Seven quantum particles joined as a network of 11 bonds: bounds from springs

Seven distinguishable particles of mass 1, except that number 3 has mass 10, move in the two-dimensional continuum at zero total momentum. They are bonded along 12, 13, 16, 23, 26, 34, 35, 36, 47, 57, 67, and H = Σpᵢ²/2mᵢ + Σ_bonds v(r), with ħ = 1. Bound the ground-state energy E for v = −1/r and v = r^(3/2).

Bounds are rounded outwards (lower ones down, upper ones up), and the constants in their formulas in the safe direction; error margins can move even an exact value by one in its last digit. Percentages come from the printed numbers.

If the kinetic energy is at least Σap², with each p conjugate to its bond, then E is at least the sum of the lowest levels e(a) of ap² + v. The naive split divides each particle's 1/2m equally among its bonds. Any springs kr²/2 on the bonds give a split that wastes nothing: if their ground state has ⟨r²⟩ = D on a bond, then a = kD²/2 and p = Σₗ⟨rₗ·r⟩pₗ/⟨r²⟩ (optimized Hall–Post). In the tables D, a and e are rounded down in turn, and sums count each bond of a row. For k = 1 the normal modes' z = ω² solve (z − 2)(z − 4)(10z⁴ − 115z³ + 440z² − 648z + 320) = 0, and are 1.13, 1.48, 2, 3.64, 4, 5.24, so Σω = ΣD ≈ 9.89.
bonds | naive a | D | a
12 | 1/6 + 1/6 = 1/3 | 0.999999 | 0.499999
13, 23 | 1/6 + 1/100 = 53/300 | 0.700491 | 0.245343
16, 26 | 1/6 + 1/8 = 7/24 | 0.963381 | 0.464051
34, 35 | 1/100 + 1/4 = 13/50 | 0.827815 | 0.342638
36 | 1/100 + 1/8 = 27/200 | 0.631088 | 0.199136
47, 57 | 1/4 + 1/6 = 5/12 | 1.120290 | 0.627524
67 | 1/8 + 1/6 = 7/24 | 1.038463 | 0.539202

For v = −1/r, scaling gives e(a) = −1/a. The best springs obey k ∝ 1/D^(3/2), solved by iteration (0.06 s) and rounded.
bond | naive e | e at k = 1 | tuned k | D | a | e
12 | −3.000 | −2.001 | 0.44 | 1.3392 | 0.3945 | −2.535
13 (×2) | −5.661 | −4.076 | 0.88 | 0.8441 | 0.3135 | −3.190
16 (×2) | −3.429 | −2.155 | 0.47 | 1.2853 | 0.3882 | −2.576
34 (×2) | −3.847 | −2.919 | 0.41 | 1.4040 | 0.4040 | −2.476
36 | −7.408 | −5.022 | 1 | 0.7748 | 0.3001 | −3.333
47 (×2) | −2.400 | −1.594 | 0.21 | 2.2061 | 0.5110 | −1.957
67 | −3.429 | −1.855 | 0.27 | 1.8402 | 0.4571 | −2.188
Summing over bonds gives E ≥ −44.511 (naive), −30.366 (k = 1) and −28.454 (tuned k). Parabolas α + 4.6 kr²/2 that touch v lie above it, so envelope theory gives Σα + Σω ≤ −21.336 + 6.633 × √4.6, and E ≤ −7.109. A Gaussian with variances sD has ⟨H⟩ ≤ 1.6582/s − 12.172/√s, so E ≤ −22.337 at s = 0.0742. Write it as exp(−ρ²/4s). Any function of this hyperradius ρ sees at most −0.55274∇² − 39.464/ρ in 12 dimensions, the operator that reproduces those terms, so E ≤ −23.286.
Thus −28.454 ≤ E ≤ −23.286. Relative to the best upper bound, the three splits fall short by 91%, 30% and 22%, and the envelope misses by 69%. Tuning the springs closes 27% of the gap left at k = 1.

For v = r^(3/2), scaling gives e(a) ≥ 1.88446 a^(3/7). The best springs obey k ∝ 1/D^(1/4), solved by iteration (0.06 s) and rounded.
bond | naive e | e at k = 1 | tuned k | D | a | e
12 | 1.176 | 1.40014 | 0.89 | 1.046847 | 0.487670 | 1.38524
13 (×2) | 0.896 | 1.03195 | 0.97 | 0.722287 | 0.253023 | 1.04567
16 (×2) | 1.111 | 1.35608 | 0.9 | 1.006029 | 0.455442 | 1.34524
34 (×2) | 1.057 | 1.19077 | 0.93 | 0.868085 | 0.350410 | 1.20227
36 | 0.798 | 0.94367 | 1 | 0.649768 | 0.211099 | 0.96756
47 (×2) | 1.294 | 1.54332 | 0.86 | 1.195941 | 0.615018 | 1.53006
67 | 1.111 | 1.44618 | 0.88 | 1.098789 | 0.531228 | 1.43697
Summing over bonds gives E ≥ 11.801 (naive), 14.03423 (k = 1) and 14.03625 (tuned k). Parabolas α + 1.8 kr²/2 that touch v lie above it, so envelope theory gives Σα + Σω ≤ 2.091 + 9.433 × √1.8, and E ≤ 14.747. A Gaussian with variances sD has ⟨H⟩ ≤ 2.35804/s + 16.2200 s^(3/4), so E ≤ 14.051 at s = 0.392. Functions of its hyperradius see at most −0.786014∇² + 2.55477 ρ^(3/2) in 12 dimensions, so E ≤ 14.048.
Thus 14.03625 ≤ E ≤ 14.048. Relative to the best upper bound, the three splits fall short by 16%, 0.098% and 0.084%, and the envelope misses by 5.0%. Tuning the springs closes 15% of the gap left at k = 1.